Is there a gap in a qutrit chain with the moves 01 ↔ 02 and 10 ↔ 20?

Each site of an infinite chain has the states |0⟩, |1⟩, |2⟩, and H = Σhᵢ, where hᵢ acts on 2 consecutive sites as P₁ + P₂ + (1/2)P₃, with orthogonal projectors on
P₁: 2|01⟩ − |02⟩
P₂: 2|10⟩ − 3|20⟩
P₃: |22⟩
Bound Δ, the infimum of the positive spectrum over all finite defects and domain walls between zero-energy states.

All bounds are rounded outwards (lower ones down, upper ones up). The percentage width comes from the printed bounds.

The moves conserve the count N(1) + N(2). Up to period 3, the repeating patterns on which no term acts are 0, 1, 12 and 112.

Upper bounds. H maps a finite defect in such patterns only to other shapes and positions of it, and any positive level among these is at least Δ. A search of hundreds of defects for low levels gave these examples:
- …000 1 000… and …000 2 000… form a closed class, which stays in place. On it 65H = [[72,−56], [−56,58]]. Here the lowest level is (65 − 7√65)/65 ≤ 0.1318.
- …111 21 000… and …111 22 000… form a closed class, which stays in place. On it 26H = [[8,−12], [−12,31]]. Here the lowest level is (39 − √1105)/52 ≤ 0.1108.
- …000 11 000…, …000 21 000…, …000 12 000… and …000 22 000… form a closed class, which stays in place. On it 130H = [[144,−52,−60,0], [−52,66,0,−60], [−60,0,194,−52], [0,−60,−52,181]]. Here the lowest level is at most 0.0895627, a root of 130x³ − 455x² + 397x − 32.

On 3 sites, h₁+h₂ splits the strings on which it acts into connected classes:
001 002 (and 3 more with this spectrum): [[4,−2], [−2,1]]/5, eigenvalues 0, 1
010 020: [[72,−56], [−56,58]]/65, characteristic polynomial 65x² − 130x + 16, eigenvalues (65 − 7√65)/65, (65 + 7√65)/65
012 022: [[8,−4], [−4,7]]/10, characteristic polynomial 10x² − 15x + 4, eigenvalues (15 − √65)/20, (15 + √65)/20
101 102 201 202: [[72,−26,−30,0], [−26,33,0,−30], [−30,0,97,−26], [0,−30,−26,58]]/65, eigenvalues 0, 1 (×2), 2
122 (and 1 more with this spectrum): 1/2
210 220: [[8,−12], [−12,31]]/26, characteristic polynomial 26x² − 39x + 4, eigenvalues (39 − √1105)/52, (39 + √1105)/52
222: 1

A short certificate, checked exactly, is M = {h₁,h₂} + ΣᵢΣ_P aᵢ(P) g(P) Pᵢ ≥ 0, where h = Σg(P) P:
projector | g | a₁, a₂ | g − Σa
P₁ | 1 | 0.96, 0.005 | 0.035
P₂ | 1 | 0.001, 0.964 | 0.035
P₃ | 1/2 | 0.36, 0.105 | 0.035
The anticommutators have total weight 1 at distance 1, as in H², and farther terms commute and have products ≥ 0. So the translates of M add up to at most H² − 0.035H, and Δ ≥ 0.035. On each class of connected states on which a term acts, M is
001 002: [[4,−2], [−2,1]]/1000, eigenvalues 0, 1/200
010 020: [[6260,−5494], [−5494,4893]]/3250, eigenvalues 0.0124, 3.42
011 021: [[96,−48], [−48,24]]/125, eigenvalues 0, 24/25
012 022: [[1536,−1168], [−1168,889]]/2000, characteristic polynomial 50000x² − 60625x + 16, eigenvalues 0.000264, 1.21
100 200: [[4,−6], [−6,9]]/13000, eigenvalues 0, 1/1000
101 102 201 202: eigenvalues 0, 1/1000, 1/200, 2.01
110 120: [[964,−1446], [−1446,2169]]/3250, eigenvalues 0, 241/250
122: 21/400
210 220: [[482,−1098], [−1098,2502]]/1625, eigenvalues 0.0000742, 1.84
221: 9/50
222: 293/400

Lower bounds. Let εₘ be the least nonzero level of m consecutive terms with open ends. Terms more than 1 apart commute, so their products are ≥ 0, and ‖h‖ ≤ 1. Squaring the block and adding its translates, as Knabe did, then gives Δ ≥ (mεₘ − 1)/(m − 1), which no length below makes positive. Gosset and Mozgunov's weights j(m + 1 − j) on the terms give (ε₇ − 1/12) at m = 7. More flexibly, a semidefinite program makes Σᵢⱼhᵢhⱼ/(m − |i − j|) − γΣhᵢ/m + Y⊗1 − 1⊗Y ≥ 0 on the block, where Y acts on the excited states of m − 1 terms, within each class of strings that they connect. Over all translates Y cancels and only distant products are missing, so H² ≥ γH and Δ ≥ γ.
m | largest matrix | εₘ ≥ | in the class of | Gosset–Mozgunov | unknowns in Y | γ | seconds
2 | 4 | 0.1107 | 210 | none | 3 | 0.0368 | 0.04
3 | 4 | 0.0895 | 0110 | none | 22 | 0.0895626 | 0.09
4 | 8 | 0.0895 | 00110 | none | – | not run | 0.07
5 | 16 | 0.0895 | 000110 | none | – | not run | 0.2
6 | 16 | 0.0895 | 0000110 | none | – | not run | 0.5
7 | 32 | 0.0895 | 00000110 | 0.00616 | – | not run | 1

What mattered at m = 3. Each version of that inequality is limited by a worst block state (uncertified), whose products at distance 0, 1, … add up to about the best γ, in units of its energy. With Y = 0 it has 25, 50, 25% of its energy on successive terms (averaged over degenerate states), whereas Y forces equal shares.
version | % of its energy in the leading parts of h | products by distance | γ
Y = 0 | P₁: 50, P₂: 50 | 1.000, −1.302, ≈0 | none
no products beyond distance 1 | P₃: 68, P₂: 25, P₁: 7 | 0.6624, −0.6256 | 0.0368
full | P₃: 71, P₂: 25, P₁: 4 | 0.6452, −0.5825, 0.0269 | 0.0895626

So 0.0895626 ≤ Δ ≤ 0.0895627, a width of under 0.001% of the upper bound.